The fourth electron miniband of a nonpolar ZnO/MgZnO superlattice with seven layers in 8.2 nm

At zero in-plane momentum, an electron's envelope u(z) has H = −(d/dz) p (d/dz) + V, with p = (38.1/m) meV nm² for a relative mass m. These model layers repeat without end:

layer | material | d (nm) | V (meV) | m
1 | Mg0.3Zn0.7O | 0.5 | 420 | 0.3
2 | ZnO | 2 | 0 | 0.24
3 | Mg0.3Zn0.7O | 0.5 | 420 | 0.3
4 | ZnO | 1.5 | 0 | 0.24
5 | Mg0.1Zn0.9O | 1 | 140 | 0.26
6 | Mg0.3Zn0.7O | 1.2 | 420 | 0.3
7 | ZnO | 1.5 | 0 | 0.24

Enclose miniband 4 for all Bloch vectors, in meV.

All bounds are rounded outwards (lower ones down, upper ones up). Widths, gaps and percentages come from the printed bounds.

A free (Neumann) cut lets u jump, so it can only lower the levels. A hard (Dirichlet) one forces u = 0, and can only raise them. Neither leaves any dependence on the Bloch vector. Cutting all seven interfaces leaves boxes with levels V + p(jπ/d)², from j = 0 if free and j = 1 if hard. Here p ≈ 127.0, 158.75, 127.0, 158.75, 146.5, 127.0, 158.75 and pπ²/d² ≈ 5014, 391.7, 5014, 696.4, 1446, 870.4, 696.4. Rounded outwards, the free levels start 0, 0, 0, 140, 391 and the hard ones 392, 697, 697, 1291, 1567.

Cutting through the middles of layers 1, 3 and 6 leaves three wells.

between layers | lowest free levels ≥ | lowest hard levels ≤
1 and 3 | 70.1, 401.0 | 235.2, 948.5
3 and 6 | 100.2, 363.4, 735.3 | 187.7, 619.3, 1274.2
6 and 1 | 117.7, 539.9 | 287.5, 1152.0

Sorted, these put miniband 4 in [363.4, 619.3] and miniband 5 above 401.0, which doesn't separate them.

Each level is certified by a count. A layer's solution with end values u and w gives ⟨H − E⟩ = a(u² + w²) − 2buw, where q = √(|E − V|/p), a = pq cot qd and b = pq/sin qd (hyperbolic if E < V). Adding these forms gives an exact Schur complement, a cyclic matrix in which neighbouring interfaces couple by −b (the last by +b if u is antiperiodic). So the levels below E number Σ ⌊qd/π⌋, over layers with E > V, plus that matrix's negative pivots (Wittrick–Williams).

By Floquet theory the bottom of miniband 4 is the fourth antiperiodic level. At E = 407.3, with p and q unrounded in the later columns:

layer | E − V | q | qd | a | b
1 | −12.7 | 0.3162 | 0.158 | 256.11 | 252.94
2 | 407.3 | 1.6018 | 3.204 | 4099.45 | −4107.33
3 | −12.7 | 0.3162 | 0.158 | 256.11 | 252.94
4 | 407.3 | 1.6018 | 2.403 | −279.08 | 377.55
5 | 267.3 | 1.3506 | 1.351 | 44.30 | 202.81
6 | −12.7 | 0.3162 | 0.379 | 110.87 | 103.34
7 | 407.3 | 1.6018 | 2.403 | −279.08 | 377.55

From the interface before layer 1, the diagonal is −22.97, 4355.56, 4355.56, −22.97, −234.78, 155.17, −168.21 and the corner entry 377.55. These rounded entries have pivots −23.0, 7141, 1993, −55.1, 2354, 138, 0.84, of the same signs as the exact ones, so the count is 1 + 2 = 3 and the bottom is above 407.3.

The top of miniband 4 is the fourth periodic level. At E = 462:

layer | E − V | q | qd | a | b
1 | 42 | 0.5751 | 0.288 | 246.96 | 257.53
2 | 462 | 1.7059 | 3.412 | 977.43 | −1014.26
3 | 42 | 0.5751 | 0.288 | 246.96 | 257.53
4 | 462 | 1.7059 | 2.559 | −410.95 | 492.16
5 | 322 | 1.4824 | 1.482 | 19.26 | 218.07
6 | 42 | 0.5751 | 0.690 | 88.47 | 114.72
7 | 462 | 1.7059 | 2.559 | −410.95 | 492.16

From the interface before layer 1, the diagonal is −163.99, 1224.39, 1224.39, −163.99, −391.69, 107.73, −322.48 and the corner entry −492.16. These rounded entries have pivots −164, 1629, 593, −276, 486, 10.0, −7.8, of the same signs as the exact ones, so the count is 1 + 3 = 4 and the top is below 462.

Bisecting on the same count gives the levels for each choice of cut:

cut at | bottom ≥ | top ≤ | excess over the last row's width | time
every interface | 140 | 1291 | 2010% | –
every barrier | 363.4 | 619.3 | 369% | 0.6 s
middle of layer 1 only | 399.5 | 464.2 | 19% | 0.1 s on average
middle of layer 2 only | 244 | 524 | 413% | –
middle of layer 3 only | 398 | 511 | 107% | –
middle of layer 4 only | 265 | 505 | 340% | –
middle of layer 5 only | 355 | 538 | 235% | –
middle of layer 6 only | 394.1 | 473.9 | 46% | –
middle of layer 7 only | 247 | 540 | 437% | –
no cut | 407.36 | 461.91 | – | 87 ms

The free cut in layer 6 loses about 13 at the bottom. Adding γu² just after it and subtracting γu² just before it changes nothing in the uncut crystal, but makes the bound 403.90 at γ = −37, 407.36 at γ = −74 and 385.15 at γ = −150 meV nm. These γ are chosen from the uncut crystal's edge state, as about half, once and twice its p(du/dz)/u ≈ −73.9 there.

With no cut, the bottom is also at most 407.37 and the top at least 461.90, so the width lies in [54.53, 54.55]. Miniband 3 ends in [235.78, 235.79], so the gap below lies in [171.57, 171.59]. Miniband 5 starts in [539.66, 539.67], so the gap above lies in [77.75, 77.77].